One electron on the bare nuclei of C₃H₈N₂O (SMILES NCCC(N)=O)

The 14 nuclei of C₃H₈N₂O are fixed by this idealized Z-matrix, in bohr and degrees:
N1
C2 N1 2.75
C3 C2 2.9 N1 111
C4 C3 2.85 C2 111 N1 180
N5 C4 2.6 C3 114 C2 175
O6 C4 2.3 C3 125 C2 −5
H7 N1 1.95 C2 109 C3 −65
H8 N1 1.95 C2 109 C3 180
H9 C2 2.05 N1 109 H7 170
H10 C2 2.05 N1 109 H7 55
H11 C3 2.05 C2 110 N1 60
H12 C3 2.05 C2 110 N1 −60
H13 N5 1.9 C4 117 C3 −175
H14 N5 1.9 C4 122 C3 −15
One nonrelativistic electron in ℝ³ has H = −½Δ − Σ Zᵢ/rᵢ in atomic units. We enclose the deepest levels of this ion, C₃H₈N₂O⁴⁷⁺.

Bounds are rounded outwards (lower ones down, upper ones up). Percentages come from the printed numbers.

Near a nucleus Z, the other 13 attract by Φ + U₁ + U₂ + …, where the multipole Uₗ has the angular mean square (Mₗrˡ)²/(2l+1), so M₁ is the field. Its 1s level should be near e = −Z²/2 − Φ. Distances are shown rounded, but all sums use them unrounded.
N1: Φ = 6/2.75 + 6/4.66 + 6/7.17 + 7/9.22 + 8/8.003 + 2×1/1.95 + 2×1/3.93 + 2×1/5.14 + 1/10.9 + 1/9.41 ≈ 8.188, so e ≈ −32.688. The fields, 0.79 from C2, 0.28 from C3, 0.26 from H7, 0.26 from H8 and 9 more, combine to M₁ = 1.35; M₂ = 0.325 and M₃ = 0.194.
C2: Φ = 7/2.75 + 6/2.9 + 6/4.74 + 7/7.09 + 8/5.28 + 2×1/3.85 + 2×1/2.05 + 2×1/4.08 + 1/8.58 + 1/7.71 ≈ 10.615, so e ≈ −28.615. The fields, 0.93 from N1, 0.71 from C3, 0.29 from O6, 0.27 from C4 and 9 more, combine to M₁ = 0.836; M₂ = 0.359 and M₃ = 0.241.
C3: Φ = 7/4.66 + 6/2.9 + 6/2.85 + 7/4.57 + 8/4.58 + 1/5.11 + 1/6.35 + 1/4.15 + 1/4.06 + 2×1/2.05 + 1/6.31 + 1/4.90 ≈ 11.136, so e ≈ −29.136. The fields, 0.74 from C4, 0.71 from C2, 0.38 from O6, 0.33 from N5 and 9 more, combine to M₁ = 0.986; M₂ = 0.335 and M₃ = 0.228.
C4: Φ = 7/7.17 + 6/4.74 + 6/2.85 + 7/2.6 + 8/2.3 + 1/7.71 + 1/8.58 + 1/5.24 + 1/5.17 + 2×1/4.002 + 1/3.85 + 1/3.95 ≈ 12.161, so e ≈ −30.161. The fields, 1.5 from O6, 1.0 from N5, 0.74 from C3, 0.27 from C2 and 9 more, combine to M₁ = 0.430; M₂ = 0.772 and M₃ = 0.432.
N5: Φ = 7/9.22 + 6/7.09 + 6/4.57 + 6/2.6 + 8/4.27 + 1/9.56 + 1/10.8 + 1/7.65 + 1/7.64 + 1/5.11 + 1/4.98 + 2×1/1.9 ≈ 9.008, so e ≈ −33.508. The fields, 0.89 from C4, 0.44 from O6, 0.29 from C3, 0.28 from H13 and 9 more, combine to M₁ = 1.53; M₂ = 0.486 and M₃ = 0.232.
O6: Φ = 7/8.003 + 6/5.28 + 6/4.58 + 6/2.3 + 7/4.27 + 1/8.72 + 1/9.001 + 1/5.24 + 1/5.11 + 1/5.81 + 1/5.90 + 1/4.66 + 1/5.96 ≈ 8.908, so e ≈ −40.908. The fields, 1.1 from C4, 0.38 from N5, 0.29 from C3, 0.22 from C2 and 9 more, combine to M₁ = 2.01; M₂ = 0.585 and M₃ = 0.221.

Cutting space into disjoint balls and their exterior, with Neumann conditions, lowers every level. For a nucleus alone in a ball of radius d, the slopes of hydrogen's regular s and p solutions at Zd give floors, in units of Z²: O (d = 0.9) has its first two levels above −0.501×64 and −0.167×64; N (d = 0.8) has its first two levels above −0.503×49 and −0.181×49; C (d = 0.8) has its first two levels above −0.509×36 and −0.193×36; H (d = 0.5) has no level under −3.056. In C4's ball the others attract by at most Σ Z/(distance − 0.8) ≈ 7/6.37 + 6/3.94 + 6/2.05 + 7/1.8 + 8/1.5 + 1/6.91 + 1/7.78 + 1/4.44 + 1/4.37 + 2×1/3.20 + 1/3.05 + 1/3.15, which rounds up to 16.8. The exterior's potential is harmonic, so it is lowest on some ball's surface. For each ball, here are that attraction, the floors under its first two levels, and the floor under the potential on its surface.
ball | others | first | second | surface
N1 | 10.6 | −35.3 | −19.5 | −19.4
C2 | 14.1 | −32.5 | −21.1 | −21.6
C3 | 14.7 | −33.1 | −21.7 | −22.2
C4 | 16.8 | −35.2 | −23.8 | −24.3
N5 | 11.9 | −36.6 | −20.8 | −20.7
O6 | 12.0 | −44.1 | −22.7 | −20.9
H11 (the worst H) | 13.4 | −16.5 | – | −15.4
So at most 6 levels lie under ρ = −24.3, set by C4's surface, and the ground energy is at least −44.1, against −1152 for the united atom.

With that count, Temple's lower bound lies about σ²/(−24.3 − e) under the energy of a trial function with variance σ². A plain 1s has σ² ≈ M₁²/Z² + 9M₂²/2Z⁴ + 45M₃²/Z⁶. The factor 1 + Σ Uₗ(1/(lZ²) + r/((l+1)Z)), over l ≤ L, cancels those multipoles and gains about 9M₁²/4Z⁴ + 15M₂²/2Z⁶ + 525M₃²/8Z⁸.
N1: σ² ≈ 1.35²/49 + 0.325²/534 + 0.194²/2614 ≈ 0.037, and with every remainder bounded it is at most 0.038, costing 0.038/8.39 = 0.0045. Polarizing gains 0.0017 + 6.7×10⁻⁶ + 4.3×10⁻⁷, and leaves σ² ≤ 0.00033, 4.6×10⁻⁵, 2.8×10⁻⁵ for L = 1, 2, 3.
C2: σ² ≈ 0.836²/36 + 0.359²/288 + 0.241²/1037 ≈ 0.020, and with every remainder bounded it is at most 0.021, costing 0.021/4.32 = 0.0049. Polarizing gains 0.0012 + 2.1×10⁻⁵ + 2.3×10⁻⁶, and leaves σ² ≤ 0.00057, 9.6×10⁻⁵, 2.5×10⁻⁵ for L = 1, 2, 3.
C3: σ² ≈ 0.986²/36 + 0.335²/288 + 0.228²/1037 ≈ 0.027, and with every remainder bounded it is at most 0.028, costing 0.028/4.84 = 0.0058. Polarizing gains 0.0017 + 1.8×10⁻⁵ + 2.0×10⁻⁶, and leaves σ² ≤ 0.00052, 0.00011, 3.5×10⁻⁵ for L = 1, 2, 3.
C4: σ² ≈ 0.430²/36 + 0.772²/288 + 0.432²/1037 ≈ 0.0074, and with every remainder bounded it is at most 0.0076, costing 0.0076/5.86 = 0.0013. Polarizing gains 0.00032 + 9.6×10⁻⁵ + 7.3×10⁻⁶, and leaves σ² ≤ 0.0025, 0.00026, 3.3×10⁻⁵ for L = 1, 2, 3.
N5: σ² ≈ 1.53²/49 + 0.486²/534 + 0.232²/2614 ≈ 0.048, and with every remainder bounded it is at most 0.049, costing 0.049/9.21 = 0.0053. Polarizing gains 0.0022 + 1.5×10⁻⁵ + 6.1×10⁻⁷, and leaves σ² ≤ 0.00067, 7.3×10⁻⁵, 4.6×10⁻⁵ for L = 1, 2, 3.
O6: σ² ≈ 2.01²/64 + 0.585²/910 + 0.221²/5825 ≈ 0.064, and with every remainder bounded it is at most 0.064, costing 0.064/16.6 = 0.0039. Polarizing gains 0.0022 + 9.8×10⁻⁶ + 1.9×10⁻⁷, and leaves σ² ≤ 0.00058, 5.3×10⁻⁵, 4.0×10⁻⁵ for L = 1, 2, 3.

Lehmann's method treats the 6 functions together: if (H−λ)(H−ρ) is negative on the span of m of them, m levels lie between λ and ρ. Terms between sites are bounded by Cauchy–Schwarz. This and Ritz's upper bounds take 0.8 s of interval arithmetic. The table has each level's enclosure without polarization, its widths before rounding as L grows, and the best enclosure.
level | near | L=0 | widths at L=1, 2, 3 | best | width/Φ
1 | O6 | [−40.9120, −40.9081] | 3×10⁻⁵, 3×10⁻⁶, 2×10⁻⁶ | [−40.910389, −40.910385] | 4×10⁻⁵%
2 | N5 | [−33.5132, −33.5078] | 7×10⁻⁵, 7×10⁻⁶, 4×10⁻⁶ | [−33.510064, −33.510058] | 7×10⁻⁵%
3 | N1 | [−32.6923, −32.6877] | 4×10⁻⁵, 5×10⁻⁶, 3×10⁻⁶ | [−32.689443, −32.689439] | 5×10⁻⁵%
4 | C4 | [−30.1624, −30.1610] | 0.0004, 4×10⁻⁵, 7×10⁻⁶ | [−30.161473, −30.161465] | 7×10⁻⁵%
5 | C3 | [−29.1414, −29.1355] | 0.0001, 2×10⁻⁵, 7×10⁻⁶ | [−29.137273, −29.137265] | 7×10⁻⁵%
6 | C2 | [−28.6193, −28.6146] | 0.0001, 2×10⁻⁵, 6×10⁻⁶ | [−28.615858, −28.615851] | 7×10⁻⁵%

The N levels spread over at least 0.820, from N5 up to N1. The C levels spread over at least 1.54, from C4 up to C2. To more digits O6's e is in [−40.9081522, −40.9081521], so level 1 lies between 0.00223 and 0.00224 below it. The balls' −44.1 was 7.8% too low.